The vorticity at which a superconducting ring nucleates in a non-uniform field

The linearized Ginzburg–Landau operator H = (−i∇ − A)² − 16r² acts on the continuum ring 1/2 < r < 1, with ∂ψ/∂r = 0 at r = 1/2 and ∂ψ/∂r = 0 at r = 1. The field is B = 8r², in the hole too, so A_φ = 2r³. Which angular factor e^(imφ) has the lowest level E, and what is E?

Bounds are rounded outwards (lower ones down, upper ones up). Gaps come from the printed numbers.

The enclosed flux is Φ = 2r⁴ quanta, and sector m has the potential (m − Φ)²/r² − 16r². Since 0.125 ≤ Φ ≤ 2, any m < 0 or m > 2 has a higher potential everywhere than the nearer of those two, and can't be lowest. Put r = 1/2 + ½x and call the radial function f(x). For f > 0 obeying the boundary conditions, a sector's lowest level lies within the range of Hf/f (Barta). When its numerator and denominator are expanded in x^j(1 − x)^(n − j), with n the larger degree, Hf/f is a weighted mean of the ratios of their coefficients. Numerical solutions suggest separating the sectors at −9.2.

m = 1: Hf = [−(64 + 128x + 64x²)f″ − (64 + 64x)f′ − (15 + 312x + 452x² + 264x³ + 10x⁴ − 56x⁵ − 28x⁶ − 8x⁷ − x⁸)f]/(16 + 32x + 16x²), with f′(1) = 0 and f′(0) = 0.
  f = 9 + 10x² − 8x³ + x⁴, f′ = 20x − 24x² + 4x³,
  Hf/f = (−1415 − 3576x + 134x² − 2560x³ − 3153x⁴ + 1168x⁵ + 1812x⁶ + 448x⁷ − 169x⁸ − 88x⁹ − 26x¹⁰ + x¹²)/(144 + 288x + 304x² + 192x³ − 80x⁴ − 96x⁵ + 16x⁶).
The ratios are −1415/144 ≈ −9.83, −20556/2016 ≈ −10.20, −132592/12976 ≈ −10.22, −509200/50752 ≈ −10.03, −1310628/134128 ≈ −9.77, −2400896/251744 ≈ −9.54, −3224768/343184 ≈ −9.40, −3202304/341504 ≈ −9.38, −2325504/245632 ≈ −9.47, −1196032/124288 ≈ −9.62, −409600/41920 ≈ −9.77, −82944/8448 ≈ −9.82, −7424/768 ≈ −9.67, all below −9.2.

m = 0: Hf = [−(64 + 64x)f″ − 64f′ − (63 + 185x + 171x² + 29x³ − 35x⁴ − 21x⁵ − 7x⁶ − x⁷)f]/(16 + 16x).
  f = 5 + 3x² − 2x³, f′ = 6x − 6x²,
  Hf/f = (−699 − 925x + 108x² − 574x³ + 32x⁴ + 360x⁵ + 198x⁶ − 2x⁷ − 21x⁸ − 11x⁹ − 2x¹⁰)/(80 + 80x + 48x² + 16x³ − 32x⁴).
The ratios are −699/80 ≈ −8.74, −7915/880 ≈ −8.99, −39672/4368 ≈ −9.08, −116890/12880 ≈ −9.08, −225452/24944 ≈ −9.04, −298152/33072 ≈ −9.02, −273392/30320 ≈ −9.02, −170592/18928 ≈ −9.01, −68544/7680 ≈ −8.93, −15744/1824 ≈ −8.63, −1536/192 ≈ −8.00, all above −9.2.

m = 2: Hf = [−(64 + 128x + 64x²)f″ − (64 + 64x)f′ + (161 − 376x − 548x² − 328x³ − 26x⁴ + 56x⁵ + 28x⁶ + 8x⁷ + x⁸)f]/(16 + 32x + 16x²).
  f = 3 + 6x² − 4x³, f′ = 12x − 12x²,
  Hf/f = (−285 − 1896x + 1626x² − 1580x³ − 1862x⁴ + 392x⁵ + 1240x⁶ + 464x⁷ − 53x⁸ − 64x⁹ − 26x¹⁰ − 4x¹¹)/(48 + 96x + 144x² + 128x³ − 32x⁴ − 64x⁵).
The ratios are −285/48 ≈ −5.94, −5031/624 ≈ −8.06, −33009/3744 ≈ −8.82, −119291/13664 ≈ −8.73, −277536/33536 ≈ −8.28, −450128/57728 ≈ −7.80, −528576/70624 ≈ −7.48, −450560/61024 ≈ −7.38, −269568/36304 ≈ −7.43, −104960/14096 ≈ −7.45, −23040/3200 ≈ −7.20, −2048/320 ≈ −6.40, all above −9.2.

So the ground state has m = 1. Polynomials fitted to flatten Hf/f about the numerical energies, checked exactly, for it and for m = 0, which lies about 0.886 higher:
degree | E ≥ | E ≤ | m = 0 level ≥ | ≤ | E's gap/splitting | seconds
3 | −10.0 | −8.9 | −9.00 | −8.22 | 1.2 | 0.01
4 | −9.88 | −9.48 | −8.91 | −8.68 | 0.45 | 0.02
6 | −9.711 | −9.678 | −8.8121 | −8.8047 | 0.037 | 0.02
8 | −9.6961 | −9.6937 | −8.80877 | −8.80819 | 0.0027 | 0.04
11 | −9.694972 | −9.694954 | −8.8084794 | −8.8084764 | 2.0e-5 | 0.05
15 | −9.694963095 | −9.694963068 | −8.8084779256 | −8.8084779227 | 3.0e-8 | 0.08

The candidate sectors' lowest levels are about −8.80848 (m = 0), −9.69496 (m = 1) and −7.388 (m = 2). The commutator bound H ≥ B − 16r² would claim −8, which is false here: it omits a boundary term.

The lowest sector as B is scaled:
factor | m | lower | upper
0.3 | 0 | −10.1452 | −10.1451
0.55 | 0 | −9.8292 | −9.8291
0.85 | 1 | −9.7186 | −9.7185
1 | 1 | −9.6950 | −9.6949
1.1 | 1 | −9.6422 | −9.6421